Ranking 4 shapes of H₆⁵⁺

Shape I: Sites 1–6 are fixed in the xy plane at (0,0), (1,1), (3,1), (5,1), (7,1) and (9,1), with x in units of 0.45 and y in units of 0.45√3.
Shape II: Sites 1–6 are fixed in the xy plane at (0,0), (2,0), (3,1), (5,1), (7,1) and (8,2), with x in units of 0.45 and y in units of 0.45√3.
Shape III: Sites 1–6 are fixed in the xy plane at (0,1), (1,0), (1,2), (3,0), (4,1) and (6,1), with x in units of 0.45 and y in units of 0.45√3.
Shape IV: Sites 1–6 are fixed in the xy plane at (0,0), (1,1), (3,1), (4,0), (5,1) and (7,1), with x in units of 0.45 and y in units of 0.45√3.
Each site holds a proton. An electron in ℝ³ has H = −½Δ − Σ Zᵢ/rᵢ in atomic units, Zᵢ being the 6 charges and rᵢ its distances to them. How do I, II, III and IV rank by the ground energy E, and by E + U with the nuclear repulsion U?

Bounds are rounded outwards (lower ones down, upper ones up). Differences and the percentage come from the printed bounds.

First, each one's point group, its repulsion, and the upper bound from an atomic orbital exp(−Zᵢrᵢ) on the best site:
I (Cs): U = 5/0.9 + 1/√2.43 + 3/1.8 + 1/√5.67 + 2/2.7 + 1/√10.53 + 1/3.6 + 1/√17.01 is in [9.8528, 9.8529]. Site 3 feels the potential 2/0.9 + 1/1.56 + 1/1.8 + 1/2.7 ≈ 3.79, and gives E ≤ −3.47.
II (Cs): U = 5/0.9 + 3/√2.43 + 1/1.8 + 3/√5.67 + 1/√9.72 + 1/√10.53 + 1/√15.39 is in [10.1793, 10.1794]. Site 4 feels the potential 2/0.9 + 2/1.56 + 1/2.38 ≈ 3.92, and gives E ≤ −3.56.
III (Cs): U = 5/0.9 + 5/√2.43 + 2/1.8 + 2/√5.67 + 1/2.7 is in [11.0844, 11.0845]. Site 4 feels the potential 2/0.9 + 2/1.56 + 1/1.8 ≈ 4.06, and gives E ≤ −3.67.
IV (Cs): U = 6/0.9 + 3/√2.43 + 3/1.8 + 1/√5.67 + 1/2.7 + 1/√10.53 is in [11.3563, 11.3564]. Site 3 feels the potential 3/0.9 + 1/1.56 + 1/1.8 ≈ 4.53, and gives E ≤ −3.86.

By Lieb's monotonicity theorem, E can't fall if none of the 15 distances shrinks.
E(II) ≤ E(I): going from one to the other stretches R₁₆ from 3.92 to 4.12, R₂₄ from 1.56 to 1.8, R₂₅ from 2.38 to 2.7, R₂₆ from 3.12 to 3.6, R₃₆ from 2.38 to 2.7 and R₄₆ from 1.56 to 1.8.
E(III) ≤ E(II): sending III's sites 1–6 to II's 2, 3, 1, 4, 5, 6 stretches R₁₅ from 1.8 to 2.38, R₁₆ from 2.7 to 3.12, R₂₅ from 1.56 to 1.8, R₃₄ from 1.8 to 2.38, R₃₅ from 1.56 to 3.24 and R₃₆ from 2.38 to 3.92.
E(IV) ≤ E(II): going from one to the other stretches R₁₄ from 1.8 to 2.38, R₁₅ from 2.38 to 3.24, R₁₆ from 3.24 to 3.92, R₂₅ from 1.8 to 2.38, R₂₆ from 2.7 to 3.12, R₃₅ from 0.9 to 1.8 and 1 more.

Write E = −k²/2. Relative to −½Δ + k²/2, each k/rᵢ has the eigenvalue 1/n on the nth shell of Sturmians (hydrogen orbitals with exponent k) about its site. Raising these to 1/(N+1) past shell N can only strengthen the attraction, and dropping them only weaken it, so finite matrices enclose E (Birman–Schwinger). The table has these enclosures, and how many of the 6 pairs they order.
N | I | II | III | IV | by E | by E+U | time
2 | [−4.77, −2.85] | [−4.84, −3.00] | [−5.01, −3.44] | [−5.18, −3.53] | 0 | 0 | 50 ms
4 | [−4.17, −3.77] | [−4.30, −3.96] | [−4.64, −4.47] | [−4.79, −4.56] | 4 | 4 | 70 ms
6 | [−4.100, −4.017] | [−4.241, −4.174] | [−4.611, −4.578] | [−4.752, −4.713] | 6 | 6 | 0.2 s
8 | [−4.088, −4.060] | [−4.232, −4.208] | [−4.605, −4.592] | [−4.746, −4.732] | 6 | 6 | 0.8 s
10 | [−4.084, −4.070] | [−4.228, −4.217] | [−4.6031, −4.5966] | [−4.7436, −4.7365] | 6 | 6 | 3.0 s

With the best bounds above, the differences in E are III − IV in [0.133, 0.147], II − III in [0.368, 0.387] and I − II in [0.133, 0.158]. So IV < III < II < I. The widest enclosure is 2.1% of the least difference between IV and I, 0.6525. The differences in E + U are II − I in [0.168, 0.194], III − II in [0.518, 0.537] and IV − III in [0.124, 0.139]. So I < II < III < IV.